Six quantum particles joined as a network of 7 bonds: bounds from springs

Six distinguishable particles of mass 1, except that numbers 2 and 3 have mass 2, move in the two-dimensional continuum at zero total momentum. They are bonded along 15, 16, 24, 25, 34, 35, 45, and H = Σpᵢ²/2mᵢ + Σ_bonds v(r), with ħ = 1. Bound the ground-state energy E for v = ln r and v = r⁶.

Bounds are rounded outwards (lower ones down, upper ones up), and the constants in their formulas in the safe direction. Percentages come from the printed numbers.

If the kinetic energy is at least Σap², with each p conjugate to its bond, then E is at least the sum of the lowest levels e(a) of ap² + v. The naive split divides each particle's 1/2m equally among its bonds. Any springs kr²/2 on the bonds give a split that wastes nothing: if their ground state has ⟨r²⟩ = D on a bond, then a = kD²/2 and p = Σₗ⟨rₗ·r⟩pₗ/⟨r²⟩ (optimized Hall–Post). In the tables D, a and e are rounded down in turn, and sums count each bond of a row. For k = 1 the normal modes' z = ω² solve (z − 1)(z⁴ − 11z³ + 40z² − 53z + 16) = 0, and are 0.420, 1, 2.33, 3.30, 4.95, so Σω = ΣD ≈ 7.216.
bonds | naive a | D | a
15 | 1/4 + 1/8 = 3/8 | 1.22418 | 0.74930
16 | 1/4 + 1/2 = 3/4 | 1.35297 | 0.91526
24, 34 | 1/8 + 1/6 = 7/24 | 0.93273 | 0.43499
25, 35 | 1/8 + 1/8 = 1/4 | 0.90042 | 0.40537
45 | 1/6 + 1/8 = 7/24 | 0.97266 | 0.47303

For v = ln r, scaling gives e(a) ≥ 0.526508 + (ln a)/2. The best springs obey k ∝ 1/D, solved by iteration (0.04 s) and rounded.
bond | naive e | e at k = 1 | tuned k | D | a | e
15 | 0.0360 | 0.3822 | 0.58 | 1.57808 | 0.72219 | 0.3637
16 | 0.3826 | 0.4822 | 0.47 | 1.95957 | 0.90237 | 0.4751
24 (×2) | −0.0896 | 0.1102 | 0.97 | 0.94857 | 0.43639 | 0.1118
25 (×2) | −0.1667 | 0.0750 | 1 | 0.91828 | 0.42161 | 0.0946
45 | −0.0896 | 0.1522 | 0.91 | 1.00760 | 0.46194 | 0.1403
Summing over bonds gives E ≥ −0.1836 (naive), 1.3870 (k = 1) and 1.3919 (tuned k). Parabolas α + 1.19 kr²/2 that touch v lie above it, so envelope theory gives Σα + Σω ≤ −3.3813 + 6.4301 × √1.19, and E ≤ 3.6332. A Gaussian with variances sD has ⟨H⟩ ≤ 1.6076/s + 3.5 ln s + 0.83598, so E ≤ 1.6130 at s = 0.459. Write it as exp(−ρ²/4s). Any function of this hyperradius ρ sees at most −0.64304∇² + 7 ln ρ − 6.8614 in 10 dimensions, the operator that reproduces those terms, so E ≤ 1.5565. A sum of 50 Gaussians reaches 1.4650 (12 s).
Thus 1.3919 ≤ E ≤ 1.4650. Relative to ⟨T⟩ = 3.5, the three splits fall short by 47%, 2.2% and 2.1%, and the envelope misses by 62%. Tuning the springs closes 6% of the gap left at k = 1.

For v = r⁶, scaling gives e(a) ≥ 2.60938 a^(3/4). The best springs obey k ∝ D², solved by iteration (0.05 s) and rounded.
bond | naive e | e at k = 1 | tuned k | D | a | e
15 | 1.250 | 2.1014 | 0.91 | 1.29762 | 0.76613 | 2.1368
16 | 2.102 | 2.4417 | 1 | 1.35723 | 0.92103 | 2.4532
24 (×2) | 1.035 | 1.3976 | 0.69 | 1.12464 | 0.43636 | 1.4009
25 (×2) | 0.922 | 1.3256 | 0.65 | 1.09325 | 0.38843 | 1.2838
45 | 1.035 | 1.4883 | 0.73 | 1.15594 | 0.48771 | 1.5228
Summing over bonds gives E ≥ 8.301 (naive), 11.4778 (k = 1) and 11.4822 (tuned k). Parabolas α + 3.32 kr²/2 that touch v lie below it, so envelope theory gives Σα + Σω ≥ −3.858 + 6.355 × √3.32, and E ≥ 7.721. A Gaussian with variances sD has ⟨H⟩ ≤ 1.5888/s + 561.03 s³, so E ≤ 12.086 at s = 0.175. Functions of its hyperradius see at most −0.63552∇² + 0.33395 ρ⁶ in 10 dimensions, so E ≤ 11.851. A sum of 50 Gaussians reaches 11.627 (3.4 s).
Thus 11.4822 ≤ E ≤ 11.627. Relative to the best upper bound, the three splits fall short by 29%, 1.3% and 1.2%, and the envelope misses by 34%. Tuning the springs closes 3% of the gap left at k = 1.